A moment hierarchy for Cr₁₈ as an elongated triangular orthobicupola

All 18 sites are Cr³⁺ (s = 3/2). H = Σ J Sᵢ·Sⱼ over 36 bonds (model values, cm⁻¹):
J = 12 on the path 1–2–…–6, the path 7–8–…–12, 1–6, 1–7, 1–13, 2–8, 2–13, 3–9, 3–14, 4–10, 4–14, 5–11, 5–15, 6–12, 6–15, 7–12, 7–16, 8–16, 9–17, 10–17, 11–18, 12–18, 13–14, 13–15, 14–15, 16–17, 16–18, 17–18
It has 6.9×10¹⁰ states and 12 site symmetries. Enclose its ground-state energy E₀.

Bounds are rounded outwards (lower ones down, upper ones up). Gaps and percentages come from the printed bounds.

Luttinger–Tisza. As a matrix, J + diag(μ) ⪰ 0 for μ = 36 on {1…12} and 24 on {13…18}. Then H + ½Σ μSᵢ² is a sum of squares, and E₀ ≥ −½Σ μ s(s+1) = −½(12×36×3.75 + 6×24×3.75) ≥ −1080.00. With s² instead, unentangled states have ⟨H⟩ ≥ −648.00.

Or split H into solvable pieces and their symmetry images, and add up the minima. S(A) sums the spins on the sites A:
  12 S(1,12)·S(6,7) ≥ −12×3×(3 + 1) = −144; likewise S(2,9)·S(3,8) and S(4,11)·S(5,10)
  6 S(1,2,13)² ≥ 6×(1/2)×(3/2) = 4.5; likewise S(3,4,14)², S(5,6,15)², S(7,8,16)², S(9,10,17)² and S(11,12,18)²
  6 S(13,14,15)² ≥ 6×(1/2)×(3/2) = 4.5; likewise S(16,17,18)²
Subtract the squares' s(s+1) terms, 144×3.75 = 540. So E₀ ≥ −3×144 + 6×4.5 + 2×4.5 − 540 = −936. Luttinger–Tisza's optimum would make 12 S(1,12)·S(6,7) ≈ −180, below its minimum.

Matrix-product states of spin 0 keeping 10, 30, 100 and 300 multiplets (54 s) certify E₀ ≤ −733.21, −757.50, −773.37 and −778.05. From below, minimize ⟨H⟩ over moments that obey ⟨O†O⟩ ≥ 0 for O in a growing span of operators, and two commutator conditions that any ground state meets. Quadratics are Sᵢ·Sⱼ, Sᵢ×Sⱼ and the symmetric traceless tensors SᵢᵃSⱼᵇ (also with i = j). Gaps are relative to the best trial energy, −778.05:
  the identity and the 18 spins, which is Luttinger–Tisza with the best μ (18 moments, <0.1 s): E₀ ≥ −1080.00, gap 39%
  + quadratics on the 36 bonds (256 moments, 0.1 s): E₀ ≥ −818.61, gap 5.2%
  + quadratics on 96 pairs within distance 2 (901 moments, 1 s): E₀ ≥ −813.37, gap 4.5%
  + quadratics on all 153 pairs (1068 moments, 3 s): E₀ ≥ −809.81, gap 4.1%
  + ⟨[H, Sᵢ·Sⱼ×Sₖ]⟩ = 0 (1068 moments, 4 s): E₀ ≥ −808.91, gap 4.0%
  + ⟨[O†, [H, O]]⟩ ≥ 0 (1068 moments, 11 s): E₀ ≥ −804.63, gap 3.4%
So −44.702 ≤ E₀/18 ≤ −43.225. Entanglement gains at least −648 + 778.05 = 130.05 cm⁻¹, and the enclosure's width, 26.58, is 20% of that.

The quadratics gain 270.19 in reaching −809.81. That bound falls to −834.32 (9% of the gain lost) without Sᵢ·Sⱼ, falls to −975.67 (61% of the gain lost) without Sᵢ×Sⱼ and falls to −810.24 (under 1% of the gain lost) without the tensors.

Uncertified mean ⟨Sᵢ·Sⱼ⟩ in the last relaxation (trial state in brackets), for 66 of the 153 pairs:
  distance 1: −1.26 (−1.09) on 6 pairs like 1–2, −2.68 (−2.69) on 6 pairs like 1–6, −2.68 (−2.65) on 6 pairs like 1–7, −1.49 (−1.44) on 12 pairs like 1–13, −1.58 (−1.50) on 6 pairs like 13–14
  distance 2: 0.96 (0.80) on 12 pairs like 1–3, 1.06 (0.91) on 6 pairs like 1–8
  distance 3: −0.96 (−0.75) on 6 pairs like 1–4
  distance 4: 0.91 (0.72) on 6 pairs like 1–10
The pieces' gap of 20% arises as the trial state's unrounded correlations give 12 S(1,12)·S(6,7) ≈ −128 against −144, 6 S(1,2,13)² ≈ 20 against 4.5 and 6 S(13,14,15)² ≈ 13.5 against 4.5.

With ⟨H⟩ at most the trial energy, quadratics and commutators certify that in any ground state ⟨Sᵢ·Sⱼ⟩, averaged over the 6 pairs like 1–2, is in [−2.29, 0.29], which leaves its sign open. Likewise S(S+1) ≤ 12.2, so the total spin is at most 3.